Thermal correlation of the spin-½ Ising antiferromagnet in a tilted field on the square lattice at T = 6

The infinite square lattice has a site at each integer (x,y). Bonds join sites that differ by (1,0) or (0,1). Each site has Pauli matrices X, Y, Z, and H is the sum of ZᵢZⱼ over bonds and −Xᵢ − 2 Zᵢ over sites. Bound ⟨Z₁Z₂⟩, where spin 1 is on the site at (0,0) and spin 2 is on the site at (1,0), in any equilibrium state at temperature T = 6 that has all of H's symmetries.

Bounds are rounded outwards (lower ones down, upper ones up), unless marked "about". Gaps come from the printed numbers.

In equilibrium no local operator a can lower the free energy, which gives the energy–entropy balance ⟨a†[H,a]⟩/T ≥ ⟨a†a⟩ ln(⟨a†a⟩/⟨aa†⟩). The right side is convex, and so at least its tangent (1 + t)⟨a†a⟩ − c⟨aa†⟩ whenever c ≥ eᵗ.

Number the nearby sites 3 = (−1,0), 4 = (0,1), 5 = (0,−1), 6 = (2,0), 7 = (1,1), 8 = (1,−1). Then [H, X₁] = 2iY₁Z₂ + 2iY₁Z₃ + 2iY₁Z₄ + 2iY₁Z₅ − 4iY₁ and [H, Z₁] = 2iY₁, and so on. Symmetry, with complex conjugation, reduces the averages needed below to m₁ = ⟨Z₁Z₂⟩, m₂ = ⟨Z₁⟩, m₃ = ⟨X₁⟩, m₄ = ⟨Z₁Z₂Z₃⟩, m₅ = ⟨Z₁Z₂Z₄⟩, m₆ = ⟨Z₂Z₃⟩, m₇ = ⟨Z₂Z₄⟩, m₈ = ⟨X₁Z₂⟩, m₉ = ⟨X₁X₂⟩ and m₁₀ = ⟨Y₁Y₂⟩. Each inequality is scaled to whole numbers.

For a lower bound:
a = X₂ + iY₂ + Z₁X₂ + iZ₁Y₂ has ⟨a†a⟩ = 4 − 4m₁, ⟨aa†⟩ = 4 + 4m₁ + 8m₂ and ⟨a†[H,a]⟩ = −8 − 16m₁ + 24m₂ + 8m₃ − 8m₄ − 16m₅ + 8m₆ + 16m₇, and with t = 1/2, c = 5/3 gives −1 + 15m₁ + 26m₂ + 2m₃ − 2m₄ − 4m₅ + 2m₆ + 4m₇ ≥ 0.
a = −iY₂ − Z₂ − iZ₁Y₂ − Z₁Z₂ has ⟨a†a⟩ = 4 + 4m₂ + 4m₃ + 4m₈, ⟨aa†⟩ = 4 + 4m₂ − 4m₃ − 4m₈ and ⟨a†[H,a]⟩ = 8 − 8m₁ + 12m₂ + 12m₃ − 4m₄ − 8m₅ + 8m₈ + 4m₉, and with t = 1/2, c = 5/3 gives 3 − 2m₁ + 4m₂ − 16m₃ − m₄ − 2m₅ − 17m₈ + m₉ ≥ 0.
a = X₁X₂ + iX₁Y₂ + iY₁X₂ − Y₁Y₂ has ⟨a†a⟩ = 4 + 4m₁ − 8m₂, ⟨aa†⟩ = 4 + 4m₁ + 8m₂ and ⟨a†[H,a]⟩ = −32 − 80m₁ + 112m₂ + 8m₃ + 16m₄ + 32m₅ − 16m₆ − 32m₇ − 8m₈, and with t = −1, c = 3/8 gives −23 − 71m₁ + 130m₂ + 8m₃ + 16m₄ + 32m₅ − 16m₆ − 32m₇ − 8m₈ ≥ 0.
a = X₂ − iY₂ − Z₁X₂ + iZ₁Y₂ has ⟨a†a⟩ = 4 − 4m₁, ⟨aa†⟩ = 4 + 4m₁ − 8m₂ and ⟨a†[H,a]⟩ = 24 − 48m₁ − 24m₂ + 8m₃ + 8m₄ + 16m₅ + 8m₆ + 16m₇, and with t = 3/2, c = 9/2 gives 9 + 15m₁ − 30m₂ + m₃ + m₄ + 2m₅ + m₆ + 2m₇ ≥ 0.
Stationarity, ⟨[H, Y₂]⟩ = 0, gives m₂ − 2m₃ + 4m₈ = 0.
Added with weights 64, 9, 4, 75, 46, these make 546 + 1783m₁ + 16m₂ − m₃ + 2m₄ + 4m₅ + 139m₆ + 278m₇ − m₈ + 9m₉ ≥ 0. As no m exceeds 1 in size, m₁ ≥ −996/1783, about −0.559.

For an upper bound:
a = X₁X₂ + Y₁Y₂ + Z₁Z₂ has ⟨a†a⟩ = 3 − 2m₁ − 2m₉ − 2m₁₀, ⟨aa†⟩ = 3 − 2m₁ − 2m₉ − 2m₁₀ and ⟨a†[H,a]⟩ = −24m₁ + 8m₆ + 16m₇, and with t = 0, c = 1 gives −3m₁ + m₆ + 2m₇ ≥ 0.
a = X₂ − iY₂ + Z₁X₂ − iZ₁Y₂ has ⟨a†a⟩ = 4 + 4m₁ + 8m₂, ⟨aa†⟩ = 4 − 4m₁ and ⟨a†[H,a]⟩ = 8 − 16m₁ − 8m₂ + 8m₃ − 8m₄ − 16m₅ − 8m₆ − 16m₇ + 8m₈, and with t = 1/4, c = 9/7 gives 31 − 269m₁ − 238m₂ + 28m₃ − 28m₄ − 56m₅ − 28m₆ − 56m₇ + 28m₈ ≥ 0.
a = X₂ − iY₂ − Z₂ has ⟨a†a⟩ = 3 + 2m₂ + 2m₃, ⟨aa†⟩ = 3 − 2m₂ − 2m₃ and ⟨a†[H,a]⟩ = 12 − 16m₁ − 6m₂ + 8m₃ − 8m₈, and with t = 1/2, c = 5/3 gives 15 − 16m₁ − 44m₂ − 30m₃ − 8m₈ ≥ 0.
a = X₂ + iY₂ − Z₁X₂ − iZ₁Y₂ has ⟨a†a⟩ = 4 + 4m₁ − 8m₂, ⟨aa†⟩ = 4 − 4m₁ and ⟨a†[H,a]⟩ = −24 − 48m₁ + 72m₂ + 8m₃ + 8m₄ + 16m₅ − 8m₆ − 16m₇ − 8m₈, and with t = −1/2, c = 5/8 gives −21 − 75m₁ + 96m₂ + 8m₃ + 8m₄ + 16m₅ − 8m₆ − 16m₇ − 8m₈ ≥ 0.
Added with weights 212, 4, 7, 13, these make −44 − 2799m₁ − 12m₂ + 6m₃ − 8m₄ − 16m₅ − 4m₆ − 8m₇ − 48m₈ ≥ 0. As no m exceeds 1 in size, m₁ ≤ 58/2799, about 0.021.

Imposing this for every a on k connected sites, at 12 equally spaced t up to ±1.1, with stationarity and positive density matrices on k + 1 sites, is a semidefinite program. Gaps are relative to the size of the last interval's midpoint, −0.158.
k | shapes of k sites | unknown averages | m₁ ≥ | m₁ ≤ | gap | time
1 | 1 | 6 | −0.996 | 0.041 | 656% | 0.07 s
2 | 1 | 34 | −0.392 | −0.027 | 231% | 0.1 s
3 | 2 | 226 | −0.260 | −0.056 | 129% | 5 s

At k = 3, the range is [−0.902, 0.973] without the balance inequalities, [−0.626, −0.042] with only the negative t, [−0.264, −0.044] with only the positive t, and [−0.282, −0.053] with four t up to ±0.9. Leaving out stationarity gives [−0.269, −0.053]. At other temperatures, with the t spaced to suit, it is [−0.042, −0.031] at T = 24, [−0.096, −0.048] at T = 12, [−0.569, −0.043] at T = 3 and [−0.816, −0.020] at T = 3/2.